Sturmian bounds for He₂H₆⁹⁺ as a piece of the face-centred cubic lattice

Nuclei 1–8, of charges 2, 1, 1, 1, 1, 2, 1, 1, are fixed at (0,1,1), (0,2,0), (0,2,2), (1,0,1), (1,1,0), (1,1,2), (2,1,1) and (2,2,2), in units of 0.6/√2. An electron in ℝ³, at distances r₁, …, r₈ from them, has H = −½Δ − 2/r₁ − 1/r₂ − 1/r₃ − 1/r₄ − 1/r₅ − 2/r₆ − 1/r₇ − 1/r₈ in atomic units. We enclose its ground energy E.

Bounds are rounded outwards (lower ones down, upper ones up), and the ratios Mv/v up for E's lower bound and down for its upper one. Gaps and percentages of −E come from the printed bounds.

The point group Cs makes the sites within {1,6}, {2,8} and {5,7} equivalent. The table gives the distances Rᵢⱼ, the potential of the other charges Zⱼ, and ⟨H⟩ (rounded up) in each nucleus's own 1s orbital. Distances, overlaps and matrices are shown rounded, but used unrounded.
site | to 1 | to 2 | to 3 | to 4 | to 5 | to 6 | to 7 | to 8 | Σ Zⱼ/Rᵢⱼ | 1s energy
1 | 0 | 0.6 | 0.6 | 0.6 | 0.6 | 0.6 | 0.849 | 1.04 | 12.1 | −11.9
2 | 0.6 | 0 | 0.849 | 1.04 | 0.6 | 1.04 | 1.04 | 1.2 | 10.9 | −7.40
3 | 0.6 | 0.849 | 0 | 1.04 | 1.04 | 0.6 | 1.04 | 0.849 | 11.9 | −7.66
4 | 0.6 | 1.04 | 1.04 | 0 | 0.6 | 0.6 | 0.6 | 1.04 | 12.9 | −7.83
5 | 0.6 | 0.6 | 1.04 | 0.6 | 0 | 0.849 | 0.6 | 1.04 | 12.6 | −7.80
Site 1 gives E ≤ −11.9, and merging all 10 units of charge gives E ≥ −50.

In the inner product of −½Δ + k²/2, k/rᵢ = Σₙ Pᵢₙ/n, where Pᵢₙ projects on the n² Sturmians of shell n about site i (hydrogen orbitals, all with exponent k). So H ≥ −k²/2 exactly when K = Σ ZᵢPᵢₙ/n is at most k (Birman–Schwinger). Past shell N, replacing 1/n by 1/(N+1) raises K and gives a lower bound on E, while replacing it by 0 gives an upper bound. As Σₙ Pᵢₙ = 1, either leaves a finite matrix.

For N = 1, K ≤ 5 + ½Σ ZᵢPᵢ₁, and that sum's nonzero eigenvalues are those of Mᵢⱼ = S(Rᵢⱼ)Zⱼ, with the overlap S(R) = (1+kR)e^(−kR). For a positive v, the top one lies between the least and greatest (Mv)ᵢ/vᵢ (Collatz–Wielandt). At k = 6.3, S(0.6) = 0.109, S(0.849) = 0.030, S(1.04) = 0.011 and S(1.2) = 0.0045. Here are M, with its columns summed over equivalent sites, and a v:
M | 1,6 | 2,8 | 3 | 4 | 5,7 | v | Mv/v
1 | 2.218 | 0.120 | 0.109 | 0.109 | 0.139 | 2 | 2.457
2 | 0.240 | 1.004 | 0.030 | 0.011 | 0.120 | 1 | 1.646
3 | 0.436 | 0.061 | 1 | 0.011 | 0.022 | 1 | 1.966
4 | 0.436 | 0.022 | 0.011 | 1 | 0.218 | 1 | 2.124
5 | 0.279 | 0.120 | 0.011 | 0.109 | 1.109 | 1 | 1.907
So K ≤ 5 + 2.457/2 ≤ 6.3, and E ≥ −19.845.
For the upper bound, K ≥ Σ ZᵢPᵢ₁. At k = 3.7, S(0.6) = 0.350, S(0.849) = 0.179, S(1.04) = 0.104 and S(1.2) = 0.064. Here are M, with its columns summed over equivalent sites, and a v:
M | 1,6 | 2,8 | 3 | 4 | 5,7 | v | Mv/v
1 | 2.699 | 0.453 | 0.350 | 0.350 | 0.529 | 11 | 3.719
2 | 0.907 | 1.064 | 0.179 | 0.104 | 0.453 | 5 | 4.110
3 | 1.399 | 0.359 | 1 | 0.104 | 0.207 | 7 | 3.779
4 | 1.399 | 0.207 | 0.104 | 1 | 0.699 | 8 | 3.755
5 | 1.058 | 0.453 | 0.104 | 0.350 | 1.350 | 7 | 3.839
So K reaches 3.719 ≥ 3.7, and E ≤ −6.845.

More shells, with k tuned, give these bounds in interval arithmetic. Only functions invariant under Cs are needed, as the ground state is positive.
N | functions | tail 10/(N+1) | lower | upper | gap/(−E) | time
1 | 5 | 5 | −19.2 | −6.9 | 85% | 20 ms
2 | 23 | 10/3 | −15.1 | −11.3 | 26% | 20 ms
3 | 62 | 5/2 | −14.60 | −13.75 | 5.9% | 20 ms
4 | 130 | 2 | −14.52 | −14.31 | 1.5% | 30 ms
6 | 385 | 10/7 | −14.482 | −14.430 | 0.36% | 0.1 s
8 | 852 | 10/9 | −14.472 | −14.447 | 0.17% | 0.5 s
10 | 1595 | 10/11 | −14.468 | −14.453 | 0.10% | 2.1 s
From N = 6 to 10 the gap falls like N^−2.4. The upper bound passes site 1's −11.9 by N = 3. An uncertified Ritz calculation in 398 Gaussians gives −14.462.

A cut only misprices the weight beyond it. Here, uncertified, are the N = 10 trial state's weights ⟨Pᵢₙ⟩ in percent, the Gaussians' ⟨1/rᵢ⟩ = −∂E/∂Zᵢ, and the same derivative of the N = 2 lower bound.
site | n=1 | 2 | 3 | 4 | 5 | n>5 | ⟨1/rᵢ⟩ | at N=2
1 | 40.3 | 41.7 | 15.3 | 1.5 | 0.6 | 0.6 | 2.34 | 2.67
2 | 5.8 | 25.7 | 40.3 | 21.0 | 4.0 | 3.2 | 1.35 | 1.55
3 | 11.8 | 38.5 | 38.2 | 8.9 | 1.3 | 1.3 | 1.62 | 1.78
4 | 17.7 | 45.2 | 31.4 | 3.7 | 0.9 | 1.1 | 1.82 | 1.95
5 | 13.7 | 39.1 | 35.5 | 8.3 | 1.6 | 1.8 | 1.66 | 1.79
So ⟨−½Δ⟩ ≈ −14.46 + 4×2.34 + 2×1.35 + 1.62 + 1.82 + 2×1.66 ≈ 4.4. Cutting only some sites from 8 shells to 2 drops the lower bound from −14.48 to −14.70 for {2,8} (1.5% of −E), −14.58 for {5,7} (0.69%), −14.54 for {1,6} (0.42%), −14.52 for {3} (0.28%) and −14.50 for {4} (0.14%).

Changing the charge of {3}, at N = 8:
charge | E
0.25 | [−13.304, −13.280]
0.5 | [−13.684, −13.659]
0.75 | [−14.073, −14.048]
1 | [−14.472, −14.447]
1.25 | [−14.884, −14.858]
1.5 | [−15.310, −15.283]
E is concave in it, with slope −⟨1/r₃⟩. So the chords from 1 to 0.5 and 1.5 prove 1.5 ≤ ⟨1/r₃⟩ ≤ 1.73.